Handy–Bessis bounds for the potential 10x⁶ + 25x⁴ + 5x² on −1 < x < 1

A particle is held in −1 < x < 1 by hard walls, where ψ = 0. It has H = p² + V, with V = 10x⁶ + 25x⁴ + 5x² and ħ = 2m = 1. Bound the lowest level, E₀.

Bounds, including derived ones, are rounded outwards (lower ones down, upper ones up). Widths and widening factors come from the printed numbers.

The lowest state has no node, so μₜ = ∫xᵗψ dx are the moments of a positive measure. For a test function h, (H − E)h = R with
  R = −h″ + (10x⁶ + 25x⁴ + 5x² − E)h.
At E = E₀, ∫Rψ dx = −σh(−1) − σh(1), where σ = |ψ′| at x = 1. Taking h = xᵗ for even t gives
  10μₜ₊₆ + 25μₜ₊₄ + 5μₜ₊₂ − Eμₜ − t(t − 1)μₜ₋₂ + 2σ = 0
With μ₀ = 1, in terms of E, μ₂, μ₄ and μ₆,
  σ = 0.5E − 2.5μ₂ − 12.5μ₄ − 5μ₆
  μ₈ = 0.2 − 0.1E + 0.5μ₂ + 0.1Eμ₂ + 2μ₄ − 1.5μ₆
  μ₁₀ = −0.5 + 0.15E + 0.45μ₂ − 0.25Eμ₂ − 2.5μ₄ + 0.1Eμ₄ + 4.25μ₆
  μ₁₂ = 1.15 − 0.425E − 0.875μ₂ + 0.575Eμ₂ + 10.75μ₄ − 0.25Eμ₄ − 8.875μ₆ + 0.1Eμ₆
  μ₁₄ = (−1050 + 363E − 4E² + 985μ₂ − 505Eμ₂ + 4E²μ₂ − 9250μ₄ + 310Eμ₄ + 10665μ₆ − 160Eμ₆)/400

Their Hankel matrix must be positive, also when weighted by 1 − x². For instance,
  μ₄μ₈ − μ₆² = 0.2μ₄ − 0.1Eμ₄ + 0.5μ₂μ₄ + 0.1Eμ₂μ₄ + 2μ₄² − 1.5μ₄μ₆ − μ₆² ≥ 0
Where that fails, some h has R > 0 and is not negative at a wall, which the integral above forbids at E₀. At E = 1.8,
  h = −x² + 1.06
  h″ = −2
  R = −10x⁸ − 14.4x⁶ + 21.5x⁴ + 7.1x² + 0.092
R is positive for −1 < x < 1, with minimum 0.092 at x = 0. As h > 0 too, the local energy E + R/h exceeds E, and E₀ > 1.8 (Barta).
At E = 3.9,
  h = −x⁸ + 6x⁴ − 10.1x² + 5.104
  h″ = −56x⁶ + 72x² − 20.2
  R = −10x¹⁴ − 25x¹² + 55x¹⁰ + 52.9x⁸ − 115.46x⁶ + 53.7x⁴ − 7.09x² + 0.2944
R is positive for −1 < x < 1, with minimum 0.011 at x ≈ ±0.302. Also h > 0, so E₀ > 3.9.
At E = 5,
  h = −x⁴ + 1.9x² − 0.86
  h″ = −12x² + 3.8
  R = −10x¹⁰ − 6x⁸ + 33.9x⁶ − 7x⁴ − 1.8x² + 0.5
R is positive for −1 < x < 1, with minimum 0.10 at x ≈ ±0.482. Here h(1) = 0.04, and h changes sign at x ≈ ±0.862. Kept only where h < 0, so that hR < 0, the test function is a trial state of energy below E, so E₀ < 5.
At E = 4.2,
  h = x⁶ − 5x⁴ + 7.7x² − 3.68
  h″ = 30x⁴ − 60x² + 15.4
  R = 10x¹² − 25x¹⁰ − 43x⁸ + 126.5x⁶ − 62.5x⁴ + 9.26x² + 0.056
R is positive for −1 < x < 1, with minimum 0.056 at x = 0. Here h(1) = 0.02, and h changes sign at x ≈ ±0.987, so E₀ < 4.2.
The table has the best bounds found as more moments are used, each with an exactly checked h. Diagonalization guides the search for E. The interval's width is relative to the first excitation energy, E₁ − E₀ ≈ 10.1.

moments up to | largest parity block | E₀ | width | seconds
x⁶ | 2 | ≥ −0.1 | — | 0.02
x⁸ | 3 | ≥ 1.9 | — | 0.03
x¹⁰ | 3 | [3.3, 4.6] | 0.13 | 0.03
x¹² | 4 | [3.67, 4.12] | 0.045 | 0.04
x¹⁴ | 4 | [3.916, 4.02] | 0.010 | 0.04
x¹⁶ | 5 | [3.945, 3.9606] | 0.0015 | 0.04
x²⁰ | 6 | [3.95574, 3.95595] | 2.1×10⁻⁵ | 0.05
x²⁴ | 7 | [3.955832, 3.9558430] | 1.1×10⁻⁶ | 0.06
x²⁸ | 8 | [3.9558386, 3.9558387] | 9.9×10⁻⁹ | 0.08

With moments up to x¹²: leaving out the matrix weighted by 1 − x² widens the interval to [3.3, 4.12], by a factor of 1.8.

Let E* be the lowest level for odd states. With test functions x h,
  R = −h″ − 2x⁻¹h′ + (10x⁶ + 25x⁴ + 5x² − E)h
  10μₜ₊₆ + 25μₜ₊₄ + 5μₜ₊₂ − Eμₜ − t(t + 1)μₜ₋₂ + 2σ = 0
  σ = 0.5E − 2.5μ₂ − 12.5μ₄ − 5μ₆
  μ₈ = 0.6 − 0.1E + 0.5μ₂ + 0.1Eμ₂ + 2μ₄ − 1.5μ₆
  μ₁₀ = −1.5 + 0.15E + 1.25μ₂ − 0.25Eμ₂ − 2.5μ₄ + 0.1Eμ₄ + 4.25μ₆
At E = 13.9,
  h = −x⁶ + 3.1x⁴ − 3.673x² + 1.574
  h′ = −6x⁵ + 12.4x³ − 7.346x
  h″ = −30x⁴ + 37.2x² − 7.346
  R = −10x¹² + 6x¹⁰ + 35.77x⁸ − 46.685x⁶ + 19.895x⁴ − 3.0753x² + 0.1594
R is positive for −1 < x < 1, with minimum 0.0035 at x ≈ ±0.354. Also h > 0, so E* > 13.9.
At E = 14.5,
  h = x⁶ − 3.3x⁴ + 4x² − 1.696
  h′ = 6x⁵ − 13.2x³ + 8x
  h″ = 30x⁴ − 39.6x² + 8
  R = 10x¹² − 8x¹⁰ − 37.5x⁸ + 52.04x⁶ − 16.55x⁴ − 0.48x² + 0.592
R is positive for −1 < x < 1, with minimum 0.038 at x ≈ ±0.576. Here h(1) = 0.004, and h changes sign just inside the walls, so E* < 14.5.
Moments up to x²⁸ put E* in [14.0338526, 14.0338528], and E* − E₀ in [10.0780139, 10.0780142].